Consistent marginals for a spin-(½, 1, 1) Heisenberg strip with three sites, one hexagon and one octagon per cell

Each cell n ∈ ℤ has spins aₙ, bₙ and cₙ of lengths ½, 1 and 1 (ħ = 1), and

H = Σₙ [aₙ·bₙ + bₙ·aₙ₊₁ + aₙ·cₙ + cₙ·aₙ₊₂].

Bound the ground-state energy per cell, e, by requiring a cluster's density matrix to look translation invariant.

Gaps and percentages come from the printed, rounded numbers, unless stated otherwise.

On the consecutive sites b₁, c₁, a₂, b₂, c₂, a₃ (written b₁…a₃), sharing each term equally among its copies gives

K = a₂·b₂ + (1/2) (b₁·a₂ + b₂·a₃) + a₂·c₂ + c₁·a₃,

whose translates add up to H. The lowest sectors of K begin at −2.484 for total spin 1 (21 multiplets), −2.707 for 2 (21) and −2.86252 for 3 (13). So e ≥ −2.8626 (bounds are verified and rounded outwards). Averaged over translations, the true state has the same reduced density matrix (marginal) on b₁c₁a₂ and b₂c₂a₃, and minimizing ⟨K⟩ under that condition raises the bound to −2.8214. To see what matters, each row below requires one more operator to have the same mean on all its copies in the cluster. Each was picked for its gain and simplicity, from up to 13 tried at that step.

operator | copies' means in the previous optimal density matrix | e ≥ | part of the full gain so far | lost if only this row is dropped (from unrounded values)
bₙ·cₙ | 0.80, 0.98 | −2.8261 | 89% | 96%
cₙ·aₙ₊₁ | −0.344, −0.276 | −2.8227 | 97% | 9%
bₙ·aₙ₊₁ | −0.501, −0.550 | −2.8214 | 100% | 3%

The multipliers of these conditions add terms that cancel between translates. Rounded, they give the certificate

K′ = a₂·b₂ + 0.6 b₁·a₂ + 0.4 b₂·a₃ + a₂·c₂ + c₁·a₃ − 0.3 b₁·c₁ + 0.3 b₂·c₂ − 0.1 c₁·a₂ + 0.1 c₂·a₃.

The lowest sectors of K′ begin at −2.506 for total spin 1, −2.8226 for 2 and −2.8225 for 3. So e ≥ −2.8226. The last row's −2.8214 uses the multipliers before rounding, in a separate certificate.

On c₁…c₃, equal shares give −2.640, and equal marginals on c₁…c₂ and c₂…c₃ give −2.488.

operator | copies' means in the previous optimal density matrix | e ≥ | part of the full gain so far | lost if only this row is dropped (from unrounded values)
aₙ·cₙ | −0.81, −0.52 | −2.596 | 29% | 87%
aₙ·bₙ | −0.84, −0.51 | −2.500 | 92% | 66%
bₙ·cₙ | 0.972, 1.000 | −2.494 | 96% | 4%
cₙ·aₙ₊₁ | −0.58, −0.40 | −2.489 | 99% | 4%

Rounded, the multipliers of these conditions give

K″ = a₃·b₃ + b₂·a₃ + a₃·c₃ + c₁·a₃ − 0.25 b₂·c₂ + 0.25 b₃·c₃.

The multiplier of cₙ·aₙ₊₁ rounds to zero. The cluster also holds a₂, which this operator leaves free but the sectors count. The lowest sectors of K″ begin at −2.490 for total spin 3, −2.494 for 4 and −2.494 for 5. So e ≥ −2.494. The last row's −2.489 uses the multipliers before rounding, and the full −2.488 uses all the conditions, in separate certificates.

Matrix-product states of bond dimension χ give e ≤ −2.250 (χ = 2), −2.460 (χ = 4) and −2.461 (χ = 8 to 32). The best product state found has −2.000, so the correlation energy is about 0.461. The table's three lower bounds impose no condition, equal means for the terms of H, and equal marginals. The gap from the third to −2.461 is given relative to the correlation energy.

best cluster tried of each length | states | no condition | terms of H | marginals | gap | time
c₁…a₃ | 108 | −2.957 | −2.957 | −2.957 | 108% | 0.2 s
b₁…a₃ | 324 | −2.8626 | −2.862 | −2.8214 | 78% | 0.2 s
c₁…c₃ | 972 | −2.640 | −2.500 | −2.488 | 5.9% | 0.5 s
b₁…c₃ | 2916 | −2.597 | −2.499 | −2.480 | 4.1% | 2 s
b₁…a₄ | 5832 | −2.637 | −2.498 | −2.478 | 3.7% | 9 s

Hence −2.478 ≤ e ≤ −2.461. The lower bound comes from the marginals on b₁…a₄, by a separate certificate that is not printed. On b₁…a₄, operators outside H close 54% of the gap left at −2.498.

uncertified mean | optimum on 6 spins | on 9 | trial state
aₙ·bₙ | −0.692 | −0.617 | −0.616
bₙ·aₙ₊₁ | −0.519 | −0.618 | −0.616
aₙ·cₙ | −0.717 | −0.620 | −0.615
cₙ·aₙ₊₂ | −0.893 | −0.621 | −0.615
bₙ·cₙ | 0.875 | 0.961 | 0.958
cₙ·aₙ₊₁ | −0.319 | −0.413 | −0.403

The optimum has entropy 3.09 bits on b₁…a₃ but 3.21 on b₁c₁a₂, a drop that no translation-invariant state can have. On b₁…a₄ the drop is 0.0047 bits.